Proving Temple's hypothesis for ¹Σ⁺, ³Σ⁺ and ³Π in LiHeH₂⁵⁺ (line with spacings R, 2R/3 and R, R = 1.25 bohr)

Two electrons move in the continuum around fixed nuclei: Li, H(1), He and H(2) lie on a line in that order, with spacings R, 2R/3 and R, where R = 1.25. In atomic units Ĥ = h₁ + h₂ + 1/r₁₂, with h = −∇²/2 − 3/r_Li − 1/r_H(1) − 2/r_He − 1/r_H(2). Energies omit the nuclear repulsion, 2/0.8333 + 2/1.25 + 3/1.25 + 1/2.0833 + 6/2.0833 + 3/3.3333 ≈ 10.660. The point group is C∞v, of whose rotations about the z axis only multiples of 45° are used to sort the states. In each of the sectors ¹Σ⁺ (totally symmetric), ³Σ⁺ and ³Π (transforming like x), the levels are E₀ ≤ E₁ ≤ …, with each multiplet counted once. How much repulsion must a bound on E₁ keep for Temple's inequality to bound E₀?

Bounds are rounded outwards (lower ones and ρ down, upper ones up). Gaps and widths come from the printed numbers, and the gaps are rounded up.

For a normalized ψ of K symmetrized correlated Gaussians, λ = ⟨Ĥ⟩ is an upper bound and r = (Ĥ − λ)ψ is the residual. If λ < ρ ≤ E₁, then (Ĥ − E₀)(Ĥ − ρ) ≥ 0, which gives Temple's E₀ ≥ λ − ‖r‖²/(ρ − λ). Even with half its kinetic energy, h is certified to stay above −13. So with T the electrons' kinetic energy and any s > 0, Ĥ + c ≥ (T + s)/2 for c = 26 + s/2. Dividing the product by Ĥ + c discounts the residual's short wavelengths, and gives the weighted bound E₀ ≥ λ − μ(ρ + c)/(ρ − λ) for a certified μ ≥ 2⟨r|(T + s)⁻¹|r⟩. Both norms are rounded up far enough to cover the rounding of λ.

The states of h below −1.26 are counted by the eigenvalues above 1 of its Birman–Schwinger kernel. Expanding that in 2024 Sturmians, with a bound on the rest, shows that eigenvalue number 26 is at most 0.981, so there are only 25: 9×σ + 5×π + 2×δ + φ. Gaussian orbitals |i⟩ approximate those, and 4×σ + 2×π more, marked °, allow for correlation. Bounds on their residuals prove h ≥ Σ eᵢ|i⟩⟨i| − 1.26(1 − P), where P projects on all 33. These are the main ones used below, with their radius about the centre of charge, their mean inverse distance from each kind of centre (which shows where they sit) and their e:

orbital | √⟨r²⟩ | ⟨1/r_Li⟩ | ⟨1/r_H(1)⟩ | ⟨1/r_He⟩ | ⟨1/r_H(2)⟩ | e
1σ | 1.30 | 2.87 | 0.90 | 0.53 | 0.31 | −6.627
2σ | 1.02 | 0.67 | 1.38 | 2.00 | 0.70 | −5.468
3σ | 1.40 | 0.83 | 1.21 | 1.06 | 0.79 | −3.638
1π | 1.53 | 0.72 | 0.82 | 0.68 | 0.41 | −3.156
4σ | 2.1 | 0.52 | 0.64 | 0.89 | 0.85 | −2.713
5σ | 2.3 | 0.77 | 0.56 | 0.46 | 0.45 | −2.529
2π | 1.9 | 0.64 | 0.62 | 0.66 | 0.49 | −2.478
6σ | 2.4 | 0.56 | 0.60 | 0.53 | 0.61 | −2.050
3π | 2.9 | 0.42 | 0.50 | 0.46 | 0.39 | −1.772
4π | 2.7 | 0.46 | 0.43 | 0.44 | 0.42 | −1.629
5π | 3.6 | 0.38 | 0.37 | 0.38 | 0.31 | −1.407
10σ° | 2.1 | 1.78 | 0.89 | 0.74 | 0.51 | −0.949
7π° | 2.4 | 1.21 | 0.66 | 0.55 | 0.34 | −0.537
13σ° | 2.5 | 1.69 | 0.72 | 0.77 | 0.47 | −0.309

Without repulsion a configuration has its bare energy, the sum of its e. A state with an electron outside P is only known to lie above −6.627 − 1.26 = −7.887, a ceiling on every bound from these orbitals. Bazley's projection restores part of the repulsion: by Cauchy–Schwarz, 1/r₁₂ is at least the operator that is (Q r₁₂ Q)⁻¹ on a set Q of configurations and 0 elsewhere, so that replacement lowers every level. A bound is set either by an eigenvalue of the matrix inside Q or by something left outside. Q starts from the lowest two configurations. Each later step adds the lowest one outside if that holds the bound down, and otherwise the one that gains most at that step. The first few give a certificate: with their bare energies D on a diagonal and a rounded matrix M ≥ Q r₁₂ Q, completing squares in D + M⁻¹ − x leaves as many negative ones as there are eigenvalues below x. That is done with the exact M⁻¹ and shown rounded, without terms under 0.0005, and rounding M and x can leave it a little below the table's row for the same configurations. The conclusions use each table's last row, and not these short certificates. Each table also shows how far below λ the two bounds on E₀ fall with that ρ, rounded up.

¹Σ⁺ has 13·14/2 (σ⊗σ) + 7·8/2 (π⊗π) + 2·3/2 (δ⊗δ) + 1·2/2 (φ⊗φ) = 123 configurations. With K = 256 (51 s), λ = −11.807080, ‖r‖² = 0.453, s = 5, c = 28.5 and μ = 9.91×10⁻⁶.

added to Q | its bare energy | ρ set by | ρ | ρ − λ | Temple gap | weighted gap
nothing |  | 1σ 2σ | −12.095 | −0.287920 | no bound | no bound
(1σ)² | −6.627 − 6.627 = −13.254 | Q's matrix | −11.990 | −0.182920 | no bound | no bound
1σ 2σ | −6.627 − 5.468 = −12.095 | Q's matrix | −11.452 | 0.355080 | 1.28 | 0.000476
1σ 3σ | −6.627 − 3.638 = −10.265 | Q's matrix | −11.409 | 0.398080 | 1.14 | 0.000426
1σ 6σ | −6.627 − 2.050 = −8.677 | Q's matrix | −11.400 | 0.407080 | 1.12 | 0.000417
1σ 10σ° | −6.627 − 0.949 = −7.576 | Q's matrix | −11.394 | 0.413080 | 1.10 | 0.000411
1σ 13σ° | −6.627 − 0.309 = −6.936 | Q's matrix | −11.388 | 0.419080 | 1.09 | 0.000405
all 123 |  | Q's matrix | −11.327 | 0.480080 | 0.944 | 0.000355

In this order it takes two configurations to lift ρ above λ. For the first three, with x = −11.411:

rows of M | rows of M⁻¹, to four decimals | diagonal of D + M⁻¹ − x
0.792  −0.248  −0.066 | 1.3369  0.2098  0.1027 | −0.5061
−0.248  1.817  −0.483 | 0.2098  0.6244  0.1710 | −0.0596
−0.066  −0.483  1.845 | 0.1027  0.1710  0.5904 | 1.7364

The quadratic form is about 1.736(v₃ + 0.059v₁ + 0.098v₂)² − 0.512(v₁ − 0.390v₂)² + 0.0014v₂². Outside Q nothing is below (2σ)² at −10.936, so E₁ ≥ −11.411, against the table's −11.409.

³Σ⁺ has 13·12/2 (σ⊗σ) + 7·6/2 (π⊗π) + 2·1/2 (δ⊗δ) = 100 configurations. With K = 256 (54 s), λ = −11.5357851, ‖r‖² = 0.338, s = 5, c = 28.5 and μ = 5.82×10⁻⁶.

added to Q | its bare energy | ρ set by | ρ | ρ − λ | Temple gap | weighted gap
nothing |  | 1σ 3σ | −10.265 | 1.2707851 | 0.266 | 0.0000836
1σ 2σ | −6.627 − 5.468 = −12.095 | 1σ 3σ | −10.265 | 1.2707851 | 0.266 | 0.0000836
1σ 3σ | −6.627 − 3.638 = −10.265 | Q's matrix | −9.723 | 1.8127851 | 0.187 | 0.0000603
1σ 4σ | −6.627 − 2.713 = −9.340 | Q's matrix | −9.708 | 1.8277851 | 0.185 | 0.0000599
1σ 6σ | −6.627 − 2.050 = −8.677 | Q's matrix | −9.699 | 1.8367851 | 0.185 | 0.0000596
1σ 5σ | −6.627 − 2.529 = −9.156 | Q's matrix | −9.693 | 1.8427851 | 0.184 | 0.0000594
1σ 10σ° | −6.627 − 0.949 = −7.576 | Q's matrix | −9.686 | 1.8497851 | 0.183 | 0.0000592
all 100 |  | Q's matrix | −9.663 | 1.8727851 | 0.181 | 0.0000586

Dropping the repulsion already gives ρ > λ. For the first three, with x = −9.709:

rows of M | rows of M⁻¹, to four decimals | diagonal of D + M⁻¹ − x
1.962  −0.385  0.112 | 0.5304  0.1049  −0.0015 | −1.8556
−0.385  1.939  −0.529 | 0.1049  0.5662  0.1087 | 0.0102
0.112  −0.529  2.648 | −0.0015  0.1087  0.3994 | 0.7684

The quadratic form is about −1.856(v₁ − 0.057v₂ + 0.001v₃)² + 0.768(v₃ + 0.141v₂)² + 0.0008v₂². Outside Q nothing is below 1σ 5σ at −9.156, so E₁ ≥ −9.709, against the table's −9.708.

³Π has 13·7 (σ⊗π) + 7·2 (π⊗δ) + 2·1 (δ⊗φ) = 107 configurations. With K = 256 (95 s), λ = −9.16589, ‖r‖² = 0.324, s = 5, c = 28.5 and μ = 3.16×10⁻⁵. This ψ also reaches ³Φ, which Bazley's bound puts above −7.887.

added to Q | its bare energy | ρ set by | ρ | ρ − λ | Temple gap | weighted gap
nothing |  | 1σ 2π | −9.105 | 0.06089 | 5.33 | 0.01007
1σ 1π | −6.627 − 3.156 = −9.783 | 1σ 2π | −9.105 | 0.06089 | 5.33 | 0.01007
1σ 2π | −6.627 − 2.478 = −9.105 | 2σ 1π | −8.624 | 0.54189 | 0.598 | 0.00116
2σ 1π | −5.468 − 3.156 = −8.624 | Q's matrix | −8.596 | 0.56989 | 0.569 | 0.00111
1σ 4π | −6.627 − 1.629 = −8.256 | Q's matrix | −8.587 | 0.57889 | 0.560 | 0.00109
1σ 7π° | −6.627 − 0.537 = −7.164 | Q's matrix | −8.579 | 0.58689 | 0.553 | 0.00108
1σ 5π | −6.627 − 1.407 = −8.034 | Q's matrix | −8.567 | 0.59889 | 0.542 | 0.00106
all 107 |  | Q's matrix | −8.550 | 0.61589 | 0.527 | 0.00103

Dropping the repulsion already gives ρ > λ. For the first three, with x = −8.597:

rows of M | rows of M⁻¹, to four decimals | diagonal of D + M⁻¹ − x
1.770  −0.412  −0.009 | 0.5916  0.1140  0.0092 | −0.5944
−0.412  2.146  −0.102 | 0.1140  0.4892  0.0278 | −0.0188
−0.009  −0.102  1.833 | 0.0092  0.0278  0.5471 | 0.5201

The quadratic form is about −0.594(v₁ − 0.192v₂ − 0.016v₃)² + 0.520(v₃ + 0.057v₂)² + 0.0014v₂². Outside Q nothing is below 1σ 3π at −8.399, so E₁ ≥ −8.597, against the table's −8.596.

Below, E₀ is enclosed by λ and the smallest gap. Separate Ritz calculations bound E₁ from above. The width of E₀'s enclosure is given relative to the ionization energy (the ion's ground energy, from a separate trial function, less this level's upper bound: −6.624 + 11.807 = 5.183 for ¹Σ⁺, −6.624 + 11.535 = 4.911 for ³Σ⁺, −6.624 + 9.165 = 2.541 for ³Π).

sector | leading configurations of E₀ → E₁ (uncertified) | E₀ | width | E₁ | E₁ − E₀
¹Σ⁺ | (1σ)² (63%) → 1σ 2σ (62%) | [−11.807435, −11.807080] | 0.0068% | [−11.327, −11.232] | [0.480, 0.576]
³Σ⁺ | 1σ 2σ (over 99%) → 1σ 3σ (95%) | [−11.5358437, −11.5357851] | 0.0012% | [−9.663, −9.644] | [1.872, 1.892]
³Π | 1σ 1π (94%) → 1σ 2π (89%) | [−9.16692, −9.16589] | 0.041% | [−8.55, −8.526] | [0.615, 0.641]

The second Ritz value of ψ's Gaussians, −9.638 in ³Σ⁺, is above E₁ and would be a false ρ. The lowest triplet is ³Σ⁺, as the same methods give ³Π ≥ −9.16692, ³Δ ≥ −8.169 and at least −7.887 in every other sector.